How much frustration a ferromagnet on a modulated face-centred cubic lattice survives, J = (−0.5, −1, J₃)

Spins 1/2 sit on an infinite face-centred cubic lattice with a periodic pattern of couplings. Its 3D cell has two sites (A1, A2), and A1(1,0,0) is A1 shifted by (1,0,0) cells. Each cell's twelve bonds form three symmetry classes:
class 1, J₁ = −0.5: A1–A1(1,0,0), A2–A2(0,1,0) (making chains)
class 2, J₂ = −1: A1–A2, A1–A2(−1,0,0), A1–A2(0,1,0), A1–A2(0,0,1), A1–A2(−1,1,0), A1–A2(−1,0,1), A1–A2(0,1,1), A1–A2(−1,1,1) (making a connected net)
class 3, J₃ > 0: A1–A1(0,1,0), A2–A2(1,0,0) (making chains)
H = Σ J Sᵢ·Sⱼ counts each bond once, with ħ = 1. Bound J₃*, the largest J₃ at which the fully polarized state is a ground state.

Bounds are rounded outwards (lower ones down, upper ones up). Gaps and percentages come from the printed bounds.

Let p₁, p₂, p₃ average the singlet projector Π = 1/4 − S·S by class. A cell's energy exceeds the polarized state's by p₁ + 8p₂ − 2J₃p₃. Three spins obey aΠ₁₂ + bΠ₂₃ ≥ Π₁₃/(1/a + 1/b) for a, b > 0, like conductances in series. The path A1–A2(0,1,1)–A1(0,1,0) spans a class-3 bond. Sharing each ferromagnetic coupling among that path's symmetry copies gives 2 to each of its two class-2 bonds. So J₃* ≥ 1/(2 × 1/2) = 1.

To test a magnon, tilt the spins by small angles proportional to u = 1, 0 on A1, A2, changing sign with each step along the second axis. A bond's Π is then proportional to (Δu)², and by class Σ(Δu)² is 0, 8 × 1² = 8 and 4. So J₃* ≤ 8/4 = 2.

Each of these optimized states lies below the polarized one for J₃ over its entry, by interval arithmetic.
state | J₃* ≤
two magnons over 3000 nearby relative positions, with Bloch phases (180°, 180°, 0°) per cell | 1.924
three magnons over 9000 nearby relative positions, with Bloch phases (180°, 0°, 0°) per cell | 1.934
four magnons over 12000 nearby relative positions, with Bloch phases (0°, 0°, 0°) per cell | 1.969
eight unentangled spins, repeated by (1,1,1) (1,1,−1) (0,2,0), with p₃ = 0.50 | 2.001
two 12-site clusters, repeated by (2,−1,−1) (1,2,0) (1,0,2), with p₃ = 0.67 | 1.635
one 16-site cluster joined by four 4-site gates, repeated by (2,−2,0) (1,1,1) (1,1,−1), with p₃ = 0.68 | 1.563

Spread the coefficients of p₁ + 8p₂ − 2J₃p₃ over a cluster to make an operator W, perhaps with added terms whose weights cancel over equivalent places. If W ≥ 0, then summing its symmetry copies shows that no state lies below the polarized one, so J₃* ≥ J₃. Here are six of 50 clusters tried with tuned weights, each the best trade-off of bound and simplicity in its size range, except V, picked as a weaker contrast:
I, a triangle with four of its 22 neighbours: A1, A2, A2(0,1,0), A2(−1,0,0), A2(−1,1,0), A1(0,1,0), A1(0,−1,0)
II, a triangle with five of its 22 neighbours: A1, A2, A2(0,1,0), A1(1,0,0), A2(−1,0,0), A2(−1,1,0), A1(0,1,0), A1(0,−1,0)
III, A1 with ten of its twelve neighbours: A1, A1(0,1,0), A1(0,−1,0), A2, A2(−1,0,0), A2(0,1,0), A2(0,0,1), A2(−1,1,0), A2(−1,0,1), A2(0,1,1), A2(−1,1,1)
IV, a triangle with ten of its 22 neighbours: A1, A2, A2(0,1,0), A1(1,0,0), A1(0,0,−1), A2(−1,0,0), A2(−1,1,0), A1(0,1,0), A1(0,−1,0), A1(1,1,0), A1(1,−1,0), A2(1,0,0), A2(1,1,0)
V, A1 with ten of its twelve neighbours and two further sites: A1, A1(0,1,0), A1(0,−1,0), A2, A2(−1,0,0), A2(0,1,0), A2(0,0,1), A2(−1,1,0), A2(−1,0,1), A2(0,1,1), A2(−1,1,1), A1(0,0,1), A1(0,0,−1)
VI, a tetrahedron with ten of its 24 neighbours: A1, A2, A1(1,0,0), A2(0,1,0), A1(0,0,−1), A2(−1,0,0), A2(−1,1,0), A1(1,0,−1), A2(1,0,0), A2(1,1,0), A1(0,1,0), A1(0,−1,0), A1(1,1,0), A1(1,−1,0)
The table has the best J₃ at which a search by Newton's method certified each, to 0.001, with the number of free weights in brackets.
cluster | sites | equal weights | tuned weights | added pair terms | added four-site terms | gap relative to 1.563 | seconds
I | 7 | 1.219 | 1.246 (2) | none free | none free | 20% | 0.2
II | 8 | 1.060 | 1.250 (7) | 1.293 (10) | 1.319 (52) | 16% | 1
III | 11 | 1.175 | 1.269 (2) | none free | 1.271 (5) | 19% | 2
IV | 13 | 1.166 | 1.322 (16) | 1.334 (31) | not run | 15% | 16
V | 13 | 1.177 | 1.269 (3) | 1.270 (5) | not run | 19% | 4
VI | 14 | 1.226 | 1.323 (10) | 1.336 (17) | not run | 15% | 16

At J₃ = 1.32, number the sites of VI from 1 to 14 and share out these weights evenly:
Π, class 1, total 1: 0.21 over 1–3; 0.3 over 2–4; 0 over 5–8; 0.27 over 6–7, 9–10; 0.22 over 11–13, 12–14
Π, class 2, total 8: 2.47 over 1–2, 1–4, 2–3, 3–4; 1.86 over 1–6, 1–7, 3–9, 3–10; 0.14 over 2–5, 2–8, 4–5, 4–8; 1.98 over 2–12, 2–14, 4–11, 4–13; 0.05 over 5–6, 5–7, 8–9, 8–10; 1.5 over 6–12, 7–11, 9–14, 10–13
Π, class 3, total −2.64: −1.19 over 1–11, 1–12, 3–13, 3–14; −1.45 over 2–6, 2–9, 4–7, 4–10
Interval Cholesky factorization proves W ≥ 0.0041 outside the polarized multiplet, where it vanishes, so J₃* ≥ 1.32. The table's 1.323 comes from a separate certificate at that J₃, with the weights tuned to seven decimals.

The best lower bound is the table's entry for VI with added pair terms, whose certificate isn't printed. So 1.336 ≤ J₃* ≤ 1.563. Cluster VI closes 60% of the distance from 1 to 1.563. The softest single magnon found would put the threshold at 2.000, which the state of one 16-site cluster joined by four 4-site gates proves too high by at least 0.437.